Temple's bound for an excited level of H₇⁶⁺ as a piece of the square lattice

Nuclei 1–7, each of charge 1, are fixed in the xy plane at (0,1), (1,0), (1,1), (2,1), (3,0), (3,1) and (4,1), in units of 1.5. An electron in ℝ³, at distances r₁, …, r₇ from them, has H = −½Δ − 1/r₁ − … − 1/r₇ in atomic units. We enclose the lowest level E that transforms like x under C₂v, about the centroid, from a trial function's mean ⟨H⟩ and variance σ².

Bounds are rounded outwards (lower ones down, upper ones up), and gaps come from the printed numbers. Each basis's ⟨H⟩ and Eckart's numerator are rounded up, and ρ and Eckart's denominator down.

The point group C₂v makes the sites within {1,7}, {2,5} and {3,6} equivalent. The distances, which the sums use unrounded, are
site | to 1 | to 2 | to 3 | to 4 | to 5 | to 6 | to 7 | others' charge/distance, summed
1 | 0 | 2.12 | 1.5 | 3 | 4.74 | 4.5 | 6 | 2.07
2 | 2.12 | 0 | 1.5 | 2.12 | 3 | 3.35 | 4.74 | 2.45
3 | 1.5 | 1.5 | 0 | 1.5 | 3.35 | 3 | 4.5 | 2.85
4 | 3 | 2.12 | 1.5 | 0 | 2.12 | 1.5 | 3 | 2.94

All trial functions below have E's symmetry. If ρ is at most the next level of that symmetry, then ⟨(H−E)(H−ρ)⟩ ≥ 0, so E ≥ ⟨H⟩ − σ²/(ρ − ⟨H⟩) once ⟨H⟩ < ρ. Birman–Schwinger with N Sturmian shells on each of the 7 sites and a bounded tail certifies these floors under the first three such levels:
N | lowest | second | third | time
2 | −4.77 | −4.50 | −4.40 | 30 ms
4 | −3.48 | −2.76 | −2.61 | 20 ms
6 | −3.26 | −2.42 | −2.26 | 70 ms
8 | −3.22 | −2.35 | −2.17 | 0.1 s
12 | −3.206 | −2.318 | −2.134 | 2.6 s
So take ρ = −2.32.

As a first trial function u, add up
3e^(−rᵢ²) + 2e^(−6rᵢ²) for i = 1, and its negative for i = 7;
5e^(−rᵢ²) + 2e^(−6rᵢ²) for i = 2, and its negative for i = 5;
2e^(−0.2rᵢ²) + 10e^(−rᵢ²) + 3e^(−6rᵢ²) for i = 3, and its negative for i = 6.
With T = −½Δ and V = T − H, normalized u has ⟨T⟩ = 1.003, ⟨V⟩ = 4.159, ‖Tu‖² = 2.371, 2⟨Tu,Vu⟩ = 11.085 and ⟨V²⟩ = 19.230. So ⟨H⟩ is in [−3.157, −3.156] and σ² = ‖Hu‖² − ⟨H⟩² ≈ 2.371 − 11.085 + 19.230 − 9.961, from unrounded integrals, is at most 0.555, which gives E ≥ −3.157 − 0.555/0.836 ≥ −3.83.

Now give each site Gaussians with exponents 0.02×2.5ʲ, j = 0–32 for s, 0–16 for p, 0–7 for d and 2–5 for f, and keep their combinations of that symmetry; the interval integrals take 25 s. Temple uses the Ritz vector, and Lehmann's bound is Temple's maximized over the basis, which grows in j or in angular momentum, whichever gives the smaller σ². The split is the percentage of σ² within 0.08 of a site, from 0.08 to 0.8, and beyond 0.8 (uncertified).
basis | size | ⟨H⟩ | σ² ≤ | split | Temple | Lehmann | its gap/(−E)
s, j≤4 | 15 | −3.136 | 0.766 | 36/52/12 | −4.08 | −3.97 | 26%
s, j≤7 | 24 | −3.176 | 0.405 | 70/20/10 | −3.65 | −3.59 | 13%
s, j≤11 | 36 | −3.177 | 0.141 | 44/28/28 | −3.35 | −3.32 | 4.5%
sp, j≤11 | 120 | −3.2007 | 0.0620 | 93/4/3 | −3.272 | −3.269 | 2.1%
sp, j≤16 | 170 | −3.2007 | 0.00990 | 64/19/17 | −3.212 | −3.212 | 0.35%
sp, j≤21 | 185 | −3.20076 | 0.00435 | 17/44/39 | −3.2057 | −3.2050 | 0.13%
spd, j≤21 | 265 | −3.201200 | 0.000783 | 79/10/11 | −3.20209 | −3.20205 | 0.027%
spd, j≤26 | 280 | −3.201200 | 0.000239 | 32/33/35 | −3.20148 | −3.20143 | 0.0072%
spdf, j≤26 | 336 | −3.2012098 | 9.82×10⁻⁵ | 69/17/14 | −3.201322 | −3.201307 | 0.0030%
spdf, j≤32 | 354 | −3.2012098 | 3.95×10⁻⁵ | 23/42/35 | −3.201255 | −3.201242 | 0.0010%
In the last row Temple's bound is 3.95×10⁻⁵/0.881 ≈ 4.5×10⁻⁵ under ⟨H⟩, and beats the Sturmian floor −3.206.

Raising the top exponent from 477 to 46566 divides σ² by 6.3 and lifts Temple's bound by 0.060, while the unrounded ⟨H⟩ moves by 4×10⁻⁶. A missing cusp costs variance in proportion to (charge × ψ)² at the site. The best ψ has |ψ| = 0.19 at {1,7}, |ψ| = 0.30 at {2,5}, |ψ| = 0.49 at {3,6} and |ψ| < 0.0001 at {4}, which, counting every site, predicts shares of 10%, 25%, 65% and <1% (rounded to total 100%); within 0.08 of the sites, the row sp, j≤11 has 9%, 25%, 66% and <1%.

Leaving out some of the 354 functions moves the two unrounded bounds as follows:
left out | ⟨H⟩ rises by | Lehmann falls by
j>11 | 4.6×10⁻⁶ | 0.064
exponents up to 0.05 | 4.8×10⁻⁸ | 1.1×10⁻⁷
p | 0.00076 | 0.011
d | 0.00015 | 0.0013
f | 9.3×10⁻⁶ | 0.00012
those on {1,7} | 0.0035 | 0.0059
those on {2,5} | 0.012 | 0.0097
those on {3,6} | 0.026 | 0.080
those on {4} | 0.00015 | 0.0029

The second level's floor from N = 2, −4.50, is under E itself and can't serve as ρ. With ρ = −2.76 from N = 4, Temple's last gap would be 9.0×10⁻⁵ in place of 4.5×10⁻⁵. Lehmann's method with two levels under ρ = −2.14 gives E ≥ −3.201236. Its floor for the second level of this symmetry, with the second Ritz value, puts that level in [−2.30953, −2.30940], which is [0.89167, 0.89184] above E. By Eckart's inequality, at most (⟨H⟩ − E)/(ρ − E) ≤ 2.7×10⁻⁵/0.881 ≤ 3.1×10⁻⁵ of the last Ritz vector's squared norm lies outside the true state. Altogether −3.201236 ≤ E ≤ −3.2012098.